The anatomy of a DQG certificate for quartet CoO, (13e, 9o)

The bond length is set to 1.59 Å. H is the Coulomb Hamiltonian of 13 electrons in the 9 natural orbitals of a ⁴A₂ CASSCF/cc-pVDZ solution, with 11 inner orbitals (7 a₁, 2 b₁, 2 b₂) kept full. This finite model is defined by its integrals in double precision, and its lower bounds say nothing about the continuum.

Orbitals (C2v labels; main atomic weights):
1 (a₂): Co 3dδ
2 (b₁), 3 (b₂): π; O 2p 68%, Co 3d 31%
4 (a₁): σ; O 2p 74%, Co 3d 18%
5 (a₁): σ on Co; Co 3d 56%, Co 4s 37%
6 (b₁), 7 (b₂): π*; Co 3d 69%, O 2p 30%
8 (a₁): Co 3dδ
9 (a₁): σ*; Co 4s 48%, Co 3d 22%

The determinant Φ with occupations |222221110⟩ and unpaired spins up lies at −1456.0829 hartree. E is H's lowest quartet eigenvalue, in millihartree (mEh) from there, and −E will be called the correlation energy. Which spin and symmetry blocks of the D, Q and G conditions carry the lower bound, and which squares hold its slack?

Energy bounds are rounded outwards (lower ones down, upper ones up). The gaps and percentages that follow come from the printed numbers, except the channels' shares in Φ and Ψ, which are rounded to add up to 100%.

⟨H⟩ is linear in the one- and two-electron density matrices (the moments), so its minimum under conditions that every state obeys is a lower bound, here certified in interval arithmetic. The minimizing moments are called the optimum. With annihilators a, occupations n = a†a and their total N, ⟨B†B⟩ ≥ 0 for any linear combination B of monomials aa (D), a†a† (Q) or a†a (G). For aaa (T1) or a†aa (T2), the three-electron terms cancel in ⟨B†B + BB†⟩ ≥ 0. T2′ is ⟨B†B + CC†⟩ ≥ 0, where C is of type a†aa and B adds single annihilators to it. The moments are averaged over the quartet (Φ's and Ψ's below, too), and obey the sum rules ⟨S²⟩ = 15/4 and ⟨X(N − 13)⟩ = 0 for X = 1 or a†a. So the 13 electrons form 45/2 singlet and 111/2 triplet pairs, and the 5 holes 5/2 and 15/2. The singlet operators are P(p,q) = (a_p↑a_q↓ + a_q↑a_p↓)/√2, P(p,p) = a_p↑a_p↓ and C(p,q) = (a†_p↑a_q↑ + a†_p↓a_q↓)/√2, and the triplets are represented by R(p,q) = a_p↑a_q↑ and M(p,q) = a†_p↑a_q↓. Each condition thus splits into a singlet and a triplet channel, which are matrices with a row for each operator.

Full CI (264 ⁴A₂ functions) gives a state Ψ with the leading weights |222221110⟩ 0.728, |222201112⟩ 0.052, |222211111⟩ 0.037, |212122111⟩ 0.028, |221121211⟩ 0.028, |211222210⟩ 0.027 and occupations 1.987, 1.894, 1.894, 1.887, 1.783, 1.105, 1.105, 1.009, 0.335. Another quartet lies only about 5.7 mEh higher, so an optimum may resemble a mixture of states more than Ψ. Ψ proves E ≤ −167.57 and is numerically exact, so a lower bound's gap to that is its own slack. DQG gives E ≥ −206.1 in 0.2 s, a gap of 38.53 mEh, or 23% of the correlation energy.

The multipliers found write H − L = Σ w B†B, with L the bound and w ≥ 0 in mEh, up to the sum rules and the spin average. So in Φ the squares add up to −L = 206.1 mEh. These are the largest, with the leading terms of each normalized B (all such details are uncertified).
block | terms of B that annihilate Φ | its other terms | w | ⟨B†B⟩ in Φ | product
G singlet A₁ | 0.41 C(2,6) + 0.41 C(3,7) − 0.37 C(4,9) + … | 0.28 C(8,8) + 0.27 C(1,1) − 0.24 C(4,4) + 0.22 C(6,2) + 0.22 C(7,3) + … | 1677 | 0.078 | 131
G singlet A₁ | 0.71 C(5,9) − 0.41 C(4,9) + 0.35 C(9,9) + … | 0.30 C(9,5) + 0.21 C(5,5) − 0.13 C(6,6) − 0.13 C(7,7) − 0.12 C(9,4) + … | 172 | 0.10 | 17.2
Q singlet A₁ | 0.60 P†(5,9) − 0.50 P†(4,5) + 0.43 P†(5,5) + … | 0.27 P†(9,9) | 91.5 | 0.070 | 6.41
Q singlet A₁ | 0.55 P†(4,4) + 0.44 P†(2,2) + 0.44 P†(3,3) + … | 0.15 P†(9,9) | 271 | 0.021 | 5.69
That is 78% of the sum.

In Ψ they add up to the gap, and the bound would be exact if every B annihilated Ψ. These are the largest there.
block | terms of B that annihilate Φ | its other terms | w | ⟨B†B⟩ in Ψ | product
G singlet A₁ | 0.41 C(2,6) + 0.41 C(3,7) − 0.37 C(4,9) + … | 0.28 C(8,8) + 0.27 C(1,1) − 0.24 C(4,4) + 0.22 C(6,2) + 0.22 C(7,3) + … | 1677 | 0.0034 | 5.70
G singlet A₁ | 0.50 C(8,9) + 0.38 C(2,6) − 0.38 C(3,7) + … | 0.33 C(6,6) − 0.33 C(7,7) − 0.29 C(8,5) − 0.16 C(8,4) + 0.11 C(9,8) + … | 81.4 | 0.062 | 5.05
G singlet B₁ | 0.47 C(1,7) + 0.37 C(8,6) − 0.36 C(6,9) + … | 0.19 C(7,1) + 0.12 C(8,2) + 0.09 C(6,5) − 0.08 C(9,6) + … | 94.4 | 0.034 | 3.21
G singlet B₂ | 0.47 C(1,6) − 0.37 C(8,7) − 0.36 C(7,9) + … | 0.19 C(6,1) − 0.12 C(8,3) + 0.09 C(7,5) − 0.08 C(9,7) + … | 94.4 | 0.034 | 3.21
That is 45% of the sum.

Each channel's share of those two sums, over all its squares before rounding, and the bound without it:
channel | rows | in Φ | in Ψ | E ≥ without it | factor on the gap
D singlet | 45 | < 1% | < 1% | −206.1 | ×1.00
D triplet | 36 | < 1% | < 1% | −206.1 | ×1.00
Q singlet | 45 | 13% | 15% | −325.5 | ×4.10
Q triplet | 36 | 5% | 13% | −228.2 | ×1.57
G singlet | 81 | 80% | 67% | −1129 | ×25.0
G triplet | 81 | 2% | 5% | −207.7 | ×1.04

Without the G singlet, the optimum violates G, for example on orbitals 6 [π*] and 9 [σ*]. Take B₁ = a†₆↑a₉↑ and B₂ = a†₆↓a₉↓.
rounded mean of | Ψ | optimum
B₁†B₁ = (1−n₆↑)n₉↑ = n₉↑ − n₆↑n₉↑ | 0.065 | −0.023
B₂†B₂ = (1−n₆↓)n₉↓ = n₉↓ − n₆↓n₉↓ | 0.065 | −0.023
B₁†B₂ = a†₉↑a₆↑a†₆↓a₉↓ = −a†₆↓a†₉↑a₉↓a₆↑ | 0.009 | −0.134
The last column's −0.023 for B₁ is already impossible, and the cross term makes it worse. For B = B₁ + B₂, ⟨B†B⟩ = −0.023 − 0.023 − 2×0.134 = −0.314, against 0.148 in Ψ.

Without the Q singlet, the optimum violates Q, for example on orbitals 2 [π] and 6 [π*]. Take B₁ = a†₆↑a†₆↓ and B₂ = a†₂↑a†₂↓.
rounded mean of | Ψ | optimum
B₁†B₁ = (1−n₆↑)(1−n₆↓) = 1 − n₆↑ − n₆↓ + n₆↑n₆↓ | 0.000 | −0.011
B₂†B₂ = (1−n₂↑)(1−n₂↓) = 1 − n₂↑ − n₂↓ + n₂↑n₂↓ | 0.000 | −0.020
B₁†B₂ = a₆↓a₆↑a†₂↑a†₂↓ = a†₂↑a†₂↓a₆↓a₆↑ | 0.000 | −0.163
The last column's −0.020 for B₂ is already impossible, and the cross term makes it worse. For B = B₁ + B₂, ⟨B†B⟩ = −0.011 − 0.020 − 2×0.163 = −0.357, against 0.000 in Ψ.

Without the Q triplet, the optimum violates Q, for example on orbitals 2 [π] and 6 [π*]. For B = a†₂↑a†₆↑, B†B = (1−n₂↑)(1−n₆↑) = 1 − n₂↑ − n₆↑ + n₂↑n₆↑ has the mean 0.002 in Ψ, but −0.034 in that optimum.

Without the G triplet, the optimum violates G, for example on orbitals 4 [σ] and 9 [σ*]. Take B₁ = a†₄↑a₄↓ and B₂ = a†₉↑a₉↓.
rounded mean of | Ψ | optimum
B₁†B₁ = (1−n₄↑)n₄↓ = n₄↓ − n₄↑n₄↓ | 0.043 | 0.043
B₂†B₂ = (1−n₉↑)n₉↓ = n₉↓ − n₉↑n₉↓ | 0.069 | −0.004
B₁†B₂ = a†₄↓a₄↑a†₉↑a₉↓ = a†₄↓a†₉↑a₉↓a₄↑ | −0.034 | −0.044
The last column's −0.004 for B₂ is already impossible, and the cross term makes it worse. For B = B₁ + B₂, ⟨B†B⟩ = 0.043 − 0.004 − 2×0.044 = −0.049, against 0.044 in Ψ.

Dropping a single symmetry block of G gives these lower bounds, and factors on the gap.
symmetry | rows | singlet | triplet
A₁ | 25 | −1118 (×24.7) | −207.7 (×1.04)
A₂ | 16 | −220.0 (×1.36) | −206.1 (×1.00)
B₁ | 20 | −219.7 (×1.35) | −206.1 (×1.00)
B₂ | 20 | −219.7 (×1.35) | −206.1 (×1.00)

Adding three-index channels to DQG, one at a time:
added | rows | E ≥ | gap closed | seconds
T1 doublet | 240 | −204.3 | 4.7% | 0.3
T1 quartet | 84 | −206.1 | 0% | 0.2
T2′ doublet | 738 | −175.91 | 78% | 2.3
T2′ quartet | 324 | −204.9 | 3.1% | 0.4
all four | 1386 | −175.91 | 78% | 3.0